Cutting a hexagonal prism into fragments: lower bounds in the Hubbard model

The 12 sites have one orbital each, and the 18 bonds are 1–2–3–4–5–6, 7–8–9–10–11–12, 1–6, 1–7, 2–8, 3–9, 4–10, 5–11, 6–12 and 7–12. The Hamiltonian is H = −t Σ hᵢⱼ + U Σ nᵢ↑nᵢ↓, where hᵢⱼ = Σσ (c†ᵢσ cⱼσ + h.c.) hops along a bond. Here t = 1 and U = 6, so energies are in units of t.

We bound E₀, the lowest energy of this finite lattice model with 12 electrons, using interacting pieces of at most six sites.

Bounds are rounded outwards (lower ones down, upper ones up, after a tiny safety margin that can shift even round values), unless marked “about”. Gaps and percentages come from the printed numbers.

From above, the best determinant found, which breaks spin symmetry with |n↑ − n↓| up to 0.86, gives −5.512 and a Lanczos vector of spin 0 over 853,776 determinants gives E₀ ≤ −6.467, with a hopping energy of −11.3. For a lower bound, put xᵢ = nᵢ − 1 and qᵢ = xᵢ²/2. Since Σxᵢ = 0, the on-site terms equal 6Σqᵢ. If H is cut into pieces, E₀ is at least the sum of their lowest eigenvalues, each taken over all electron numbers N and spins S (Anderson's bound).

Start with the connected triples. Each term is shared equally among those of the 36 pieces that contain it. Like pieces share a row.

piece | how many | N, S | energy ≥
−(1/4)(h₁₂ + h₂₃) + (2/3)(q₁ + q₂ + q₃) | 36 | 3, 1/2 | −0.3966

So E₀ ≥ −36×0.3966 = −14.2776. The pieces' ground states disagree: ⟨q₁⟩ is 0.087 in {1, 2, 3} but 0.143 in {1, 6, 7} (the symmetry-averaged trial state has 0.066). Moving a little of a term to the piece where it contributes the higher energy raises the sum.

The next table tunes the shares, then adds a free-electron piece that spans the whole graph (its minimum is −Σ|one-electron levels|), and then lets overlapping pieces trade terms Sᵢ·Sⱼ, xᵢxⱼ and longer hops that cancel in the sum.

pieces | how many | sites in each | equal | tuned | free piece | trades | gap/hopping energy | seconds
bonds | 18 | 2 | −22.25 | −22.25 | −14.13 | −14.13 | 68% | 0.2
stars (a site and its neighbours) | 12 | 4 | −11.63 | −9.37 | −9.37 | −9.37 | 26% | 0.3
connected triples | 36 | 3 | −14.28 | −12.98 | −11.68 | −11.68 | 46% | 0.3
squares | 6 | 4 | −12.28 | −12.28 | −11.65 | −11.65 | 46% | 0.2
connected sets of four | 66 | 4 | −13.13 | −9.37 | −9.37 | −8.94 | 22% | 1.7
fused squares (joined in pairs where they share a bond) | 6 | 6 | −9.07 | −8.05 | −8.05 | −7.80 | 12% | 4.2
bonds with all their neighbours | 18 | 6 | −9.64 | −8.04 | −8.04 | −7.66 | 11% | 11

For the bonds with all their neighbours, the three steps remove 50%, 0% and 12% of the equal shares' gap. Without the free piece, the tuned bonds do worse than simply dropping U, which gives about −16.00.

Here is a whole certificate on the bonds with all their neighbours, with the shares from the column “trades” rounded. Copies are images under the symmetries of H. A piece's slack is its mean in the symmetry-averaged trial state less its bound.

piece | copies | N, S | energy ≥ | slack
−0.07(h₁₂ + h₃₄) − 0.01(h₁₄ + h₁₉ + h₄₈) − 0.16h₂₃ − 0.09(h₂₈ + h₃₉) − 0.04h₈₉ + 1.07(q₂ + q₃) + 0.09(q₈ + q₉) + 0.03(x₁x₂ + x₃x₄) + 0.1(x₁x₃ + x₂x₄) − 0.03(x₁x₈ + x₄x₉) − 0.02(x₁x₉ + x₂x₉ + x₃x₈ + x₄x₈) + 0.08x₂x₃ − 0.06x₈x₉ − 0.03(S₁·S₂ + S₃·S₄) − 0.05(S₁·S₃ + S₂·S₄) + 0.04(S₁·S₈ + S₄·S₉) + 0.01(S₁·S₉ + S₄·S₈) − 0.04S₂·S₃ − 0.02(S₂·S₈ + S₃·S₉) − 0.06(S₂·S₉ + S₃·S₈) + 0.02S₈·S₉ | 12 | 6, 1 | −0.194 | 0.035
−0.3(h₁₂ + h₂₃ + h₇₈ + h₈₉) − 0.06(h₁₇ + h₃₉) − 0.05(h₁₉ + h₃₇) − 0.51h₂₈ + 0.16(q₁ + q₃ + q₇ + q₉) + 3.36(q₂ + q₈) − 0.04(x₁x₂ + x₂x₃ + x₇x₈ + x₈x₉) − 0.2(x₁x₃ + x₇x₉) − 0.08(x₁x₇ + x₃x₉) + 0.05(x₁x₈ + x₂x₇ + x₂x₉ + x₃x₈) + 0.04(x₁x₉ + x₃x₇) + 0.16x₂x₈ + 0.04(S₁·S₂ + S₂·S₃ + S₇·S₈ + S₈·S₉) + 0.1(S₁·S₃ + S₇·S₉) − 0.02(S₁·S₇ + S₁·S₉ + S₃·S₇ + S₃·S₉) + 0.02(S₁·S₈ + S₂·S₇ + S₂·S₉ + S₃·S₈) + 0.12S₂·S₈ | 6 | 6, 0 | −0.733 | 0.075
−0.06(h₁₂ + h₁₆ + h₂₃ + h₃₄ + h₄₅ + h₅₆ + h₇₈ + h₇,₁₂ + h₈₉ + h₉,₁₀ + h₁₀,₁₁ + h₁₁,₁₂) + 0.02(h₁₄ + h₂₅ + h₃₆ + h₇,₁₀ + h₈,₁₁ + h₉,₁₂) − 0.01(h₁₇ + h₂₈ + h₃₉ + h₄,₁₀ + h₅,₁₁ + h₆,₁₂) + 0.07(h₁₉ + h₁,₁₁ + h₂,₁₀ + h₂,₁₂ + h₃₇ + h₃,₁₁ + h₄₈ + h₄,₁₂ + h₅₇ + h₅₉ + h₆₈ + h₆,₁₀) | 1 | free | −1.161 | 0.542

So E₀ ≥ −12×0.194 − 6×0.733 − 1.161 = −7.887. The slacks of all copies add up to 1.412, which is this certificate's gap up to rounding, and 38% of that lies in the free piece. The best entry in the table of all the cuts gives −7.66 ≤ E₀ ≤ −6.467.